Bounds on ground-state correlations in the pair-hopping model on a chain with triangles, four-rings and four sites per cell at n = 1

Spin-½ electrons move on an infinite one-dimensional lattice with sites A, B, C and D in each cell. Each cell's bonds, with the far end's cell offset in brackets, are of four types:
  α: A–B
  β: A–C, A–D, B–C, B–D
  γ: C–D
  δ: A–A(1), B–B(1)
Coordination numbers are 5 for A and B, and 3 for C and D.

  H = Σ_bonds [−t T_ij − W P_ij] + Σ_sites U d_i,

with T_ij = Σ_σ (c†_iσ c_jσ + h.c.), n_i = n_i↑ + n_i↓, d_i = n_i↑ n_i↓ and P_ij = c†_i↑ c†_i↓ c_j↓ c_j↑ + h.c. Here t = 1, W = 2 and U = −2. There is n = 1 electron per site, and e is the ground-state energy per site. What can be proved about ⟨d(C0)⟩ and ⟨S(A0)·S(B0)⟩, with S_i the spin at i, and about other local means, in any ground state averaged over the translations and point symmetries of H? Sites are named by position, so B1 is site B of cell 1.

Bounds and proved ranges are rounded outwards (lower ends down, upper ends up). Percentages and ratios come from the printed numbers.

Averaging also over spin rotations changes none of the means bounded here. The state's expectation values (moments) have the given density, and obey four more kinds of constraint. Minimizing and maximizing a mean over all symmetric moments that do so is a semidefinite program, whose dual certifies the range.

Positivity: ⟨O†O⟩ ≥ 0 for every O on one bond, and for all linear combinations of the following. Operators are taken from windows: those of radius 0 to 2, counted in bonds, around the site A0 hold 1, 6 and 14 sites. The largest supplies c_i; b_i. That of radius 1 supplies S_i; {n_i, n_i²}; c_i c_i; c†_i c_j; c_i c_j; ñ_i c_j; S_i c_j; c†_i c_j c_j; S_i S_j; S_i c_l. Here a pair i, j is a bond; l is two bonds from i; ñ_i = n_i − 1; b_iσ = (2n_i,−σ − 1)c_iσ. Adjoints and all spin components are included. Positivity is also imposed for all O on the sites A0 B0 C0, A0 C0 D0, A0 B0 A1, A0 C0 A1 and A0 A1 A2. These involve 768 moments and give e ≥ −3.898.

Energy: a ground state lies below every trial state. Uncorrelated sites, filled at random so as to minimize just the on-site terms, have energy −1. A BCS state (on-site pair amplitudes up to 0.45) gives e ≤ −3.444. Matrix-product states of bond dimension 16, 40 and 100 give e ≤ −3.626, −3.685 and −3.699. So the moments' energy is held below −3.699.

Stationarity: ⟨[H, O]⟩ = 0 for every number-conserving O. A search among O of low degree gave 15 independent equations with no new moments, raising the bound to −3.892. An example follows. We write R_kij = c†_k↑ c†_k↓ (c_i↓ c_j↑ + c_j↓ c_i↑) + h.c.
O = Σ_σ c†_iσ c_jσ − h.c., with i = C0, j = A0, gives after merging equivalent terms
  −2⟨n(A0)⟩ + 2⟨n(C0)⟩ − ⟨T(A0,B0)⟩ + ⟨T(C0,D0)⟩ + 2⟨T(C0,A1)⟩ + 4⟨R(A1,A0,C0)⟩ = 0.
From the best trial state's unrounded means these terms are about −2.010, 1.990, −0.321, 0.556, −0.044 and −0.173, with sum −0.002. Without stationarity, the moments found at the lowest and highest ⟨d(C0)⟩ make it −0.83 and 0.86.

Stability: the state is a ground state of H − μN for some chemical potential μ, so ⟨O†[H − μN, O]⟩ ≥ 0. This is imposed for linear combinations of one-site operators from the window of radius 1. Since μ is unknown, they have to conserve N. For Hermitian O it is the sum rule ⟨[O, [H, O]]⟩ ≥ 0, and with X_ij = Σ_σ (c†_iσ c_jσ + h.c.) n_i,−σ:
  O = n(C0) gives 2⟨T(A0,C0)⟩ + 16⟨P(A0,C0)⟩ + ⟨T(C0,D0)⟩ + 8⟨P(C0,D0)⟩ ≥ 0;
  O = d(C0) gives 4⟨P(A0,C0)⟩ + 2⟨X(C0,A0)⟩ + 2⟨P(C0,D0)⟩ + ⟨X(C0,D0)⟩ ≥ 0;
  O = Sᶻ(C0) gives 0.5⟨T(A0,C0)⟩ + 0.25⟨T(C0,D0)⟩ ≥ 0.

The table has the proved ranges as constraints are added, and then as some are weakened again.
constraints | ⟨d(C0)⟩ | ⟨S(A0)·S(B0)⟩ | seconds
single bonds and energy | 0.009 to 0.851 | −0.647 to 0.207 | 0.2
positivity and energy | 0.297 to 0.619 | −0.106 to 0.033 | 8
+ stationarity | 0.374 to 0.533 | −0.081 to 0.025 | 7
+ stability | 0.374 to 0.533 | −0.081 to 0.025 | 6
all four, with the mean-field ceiling −3.444 | 0.300 to 0.574 | −0.161 to 0.053 | 6
no energy ceiling | 0.000 to 0.744 | −0.661 to 0.250 | 4
no energy ceiling and no stability | 0.000 to 0.752 | −0.681 to 0.250 | 5
For ⟨d(C0)⟩, stationarity narrows the range by 51%. With no ceiling it is 4.7 times as wide. For ⟨S(A0)·S(B0)⟩, stationarity narrows the range by 24%. With no ceiling it is 8.6 times as wide.

With all constraints, the proved ranges are these, beside uncertified values.
mean | bonds apart | proved range | best trial state | mean field
⟨n(A0)⟩ | 0 | 0.870 to 1.138 | 1.005 | 1.003
⟨n(C0)⟩ | 0 | 0.862 to 1.130 | 0.995 | 0.997
⟨d(C0)⟩ | 0 | 0.374 to 0.533 | 0.462 | 0.454
⟨d(A0)⟩ | 0 | 0.379 to 0.534 | 0.464 | 0.454
⟨T(C0,D0)⟩ | 1 | 0.145 to 1.008 | 0.556 | 0.570
⟨T(A0,B0)⟩ | 1 | −0.076 to 0.675 | 0.321 | 0.312
⟨T(A0,A1)⟩ | 1 | 0.043 to 0.720 | 0.314 | 0.362
⟨T(A0,C0)⟩ | 1 | 0.213 to 0.569 | 0.409 | 0.417
⟨S(A0)·S(B0)⟩ | 1 | −0.081 to 0.025 | −0.009 | −0.010
⟨S(A0)·S(C0)⟩ | 1 | −0.045 to 0.004 | −0.014 | −0.017
⟨S(C0)·S(D0)⟩ | 1 | −0.110 to 0.012 | −0.024 | −0.031
⟨S(A0)·S(A1)⟩ | 1 | −0.067 to 0.017 | −0.009 | −0.012
⟨n(A0) n(B0)⟩ | 1 | 0.362 to 1.358 | 0.847 | 0.995
⟨n(C0) n(D0)⟩ | 1 | 0.225 to 1.280 | 0.689 | 0.955
⟨P(A0,A1)⟩ | 1 | 0.208 to 0.628 | 0.384 | 0.422
⟨P(C0,D0)⟩ | 1 | 0.332 to 0.781 | 0.595 | 0.451

The sign of the spin correlation is left open for ⟨S(A0)·S(B0)⟩, ⟨S(A0)·S(C0)⟩, ⟨S(C0)·S(D0)⟩ and ⟨S(A0)·S(A1)⟩. The ranges exclude none of the mean-field values. The energy itself is known to 7.2% of the 2.699 gained over the uncorrelated sites: −3.892 ≤ e ≤ −3.699.